A donor in a parabolic wire

The confinement has ω_x = 1 and ω_y = 2. In effective atomic units and without spin, H = ½p² + ½x² + 2y² − 1/r. Enclose E, the lowest level with odd parity under x → −x, odd parity under y → −y and even parity under z → −z, in the 3D continuum.

Bounds, including intermediate ones, are rounded outwards (lower ones down, upper ones up). Gaps and percentages come from the printed numbers.

Expanded, H = H₀ − 1/r with H₀ = ½p² + ½x² + 2y². Its normal modes have Ω = 1 along x, with one quantum of 1 for the odd parity; Ω = 2 along y, with one quantum of 2 for the odd parity, and motion along z is free. So its spectrum in the sector starts at E₀ = 4.5.

Dropping the harmonic terms leaves the Coulomb level n = 3, so E ≥ −1/18. Giving 0.075p² to the attraction puts its level n = 3 at −(1/18)/0.15. Then H₀ − 0.075p² starts at 4.5·√0.85 ≥ 4.1487. Together, E ≥ 3.7783. From above, the trial function r² e^(−λr) with nℓ, abs(m) = 3d, 2 has ⟨H⟩ = 0.5λ² − (1/3)λ + 15/λ², and λ = 2.4 gives E ≤ 4.6842.

To prove E ≥ ε, show that H − ε has no negative eigenvalue. For a share t of the kinetic energy, write H − ε = [t(p² + λ²)/2 − 1/r] + W. The bracket is diagonal in the Sturmians, which are Coulomb functions with the common exponent λ and ⟨1/r⟩ = 1. Its entries are tλn − 1, with n = radial nodes + ℓ + 1, so only the first few are negative. If W ≥ 0, then W ≥ WP(PWP)⁻¹PW for any projector P (Aronszajn), and with P on a few Sturmians that leaves a finite matrix. For one function φ, with w = ⟨s, Wφ⟩ on each Sturmian s, the determinant changes sign, so that one negative eigenvalue is lifted, if ⟨φ, Wφ⟩ + Σw²/(tλn − 1) < 0. Sturmians left out of a table have w = 0.

Take t = 0.122, λ = 2.5 and ε = 3.83. Then H₀ − 0.061p² starts at 4.5·√0.878 ≥ 4.2165. That is at least ε + tλ²/2 = 4.21125, so W ≥ 0. For the single Sturmian φ with nℓ, abs(m) = 3d, 2,
  Wφ = [6.585/r − 6.955 + ½x² + 2y²]φ.
The table has each operator's element between s and φ at λ = 1. By scaling, w is their sum with the weights −6.955/2.5 = −2.782, 0.5/2.5³ = 0.032 and 2/2.5³ = 0.128, plus 6.585 for s = φ.
s (nℓ, abs(m)) | overlap | x² | y² | w | tλn − 1 | w²/(tλn − 1)
3d, 2 | 3 | 18 | 18 | 1.119 | −0.085 | −14.73
4d, 2 | −√6/2 | −9√6 | −9√6 | −0.1200 | 0.22 | 0.06545
5d, 2 | 0 | 18√21/7 | 18√21/7 | 1.885 | 0.525 | 6.768
5g, 4 | 0 | 15 | −15 | −1.440 | 0.525 | 3.950
5g, 2 | 0 | −15√7/7 | −15√7/7 | −0.9071 | 0.525 | 1.567
6d, 2 | 0 | −9√14/14 | −9√14/14 | −0.3849 | 0.83 | 0.1785
6g, 4 | 0 | −3√10/2 | 3√10/2 | 0.4554 | 0.83 | 0.2499
6g, 2 | 0 | 3√70/14 | 3√70/14 | 0.2869 | 0.83 | 0.09917
The last column and ⟨φ, Wφ⟩ = 1.119 add up to −0.73 < 0. That lifts the bracket's only negative entry, so E ≥ 3.83.

Now P takes all Sturmians with n ≤ N. The upper bound is Rayleigh–Ritz's in the same shells, with its own λ, and both are checked in interval arithmetic.
N | functions | λ | t | lower | upper | gap/binding | seconds, given λ
3 | 1 | 2.7 | 0.11 | 3.84 | 4.69 | 1.6 | 0.01
4 | 2 | 3.5 | 0.077 | 3.85 | 4.48 | 1.2 | 0.01
5 | 5 | 2.9 | 0.094 | 3.887 | 4.13 | 0.45 | 0.01
7 | 14 | 2.9 | 0.09 | 3.912 | 4.010 | 0.18 | 0.01
9 | 30 | 4 | 0.054 | 3.938 | 3.983 | 0.084 | 0.02
12 | 70 | 4 | 0.0528 | 3.9565 | 3.9684 | 0.022 | 0.04
16 | 168 | 4 | 0.052 | 3.9621 | 3.96437 | 0.0042 | 0.1
22 | 440 | 4 | 0.052 | 3.96347 | 3.96366 | 3.5e-4 | 0.6
The binding energy obeys 0.53634 ≤ E₀ − E ≤ 0.53653, and relative gaps use its lower end. The earlier lower bounds fall short of the best upper one by 749% (free atom), 35% (shared kinetic energy) and 25% (one-function projection). For a host like CdTe (mass 0.1, permittivity 10) the energy unit is 27.2 meV, so this level lies about 14.6 meV below E₀.

Keeping only the lowest angular momenta, at N = 16 and the same λ, with t searched afresh:
max ℓ | its weight in ψ at N = 22 (uncertified) | lower | upper
2 | 0.7568 | 3.86 | 4.38
4 | 0.1832 | 3.906 | 4.07
6 | 0.0437 | 3.937 | 3.996
8 | 0.0116 | 3.951 | 3.976
10 | 0.0033 | 3.9582 | 3.9682

The best Ritz function's moments (uncertified), with the first trial's in brackets, are ⟨1/r⟩ ≈ 0.633 (0.800), ⟨x²⟩ ≈ 1.37 (1.04), ⟨y²⟩ ≈ 0.728 (1.04) and ⟨z²⟩ ≈ 1.55 (0.347).

Other levels, bounded the same way:
sector | level | lower | upper | level − E ≥ | ≤
even in x, even in y, even in z | 1 | 0.35668 | 0.35669 | −3.60698 | −3.60678
even in x, even in y, odd in z | 1 | 1.1815 | 1.1858 | −2.7822 | −2.7776
odd in x, even in y, even in z | 1 | 1.86218 | 1.86224 | −2.10148 | −2.10123

Varying a factor on the confining frequencies:
factor | E₀ | binding at least | at most
0.3 | 1.35 | 0.32616 | 0.32618
0.7 | 3.15 | 0.46309 | 0.46327
1 | 4.5 | 0.53634 | 0.53653
1.4 | 6.3 | 0.6152 | 0.6165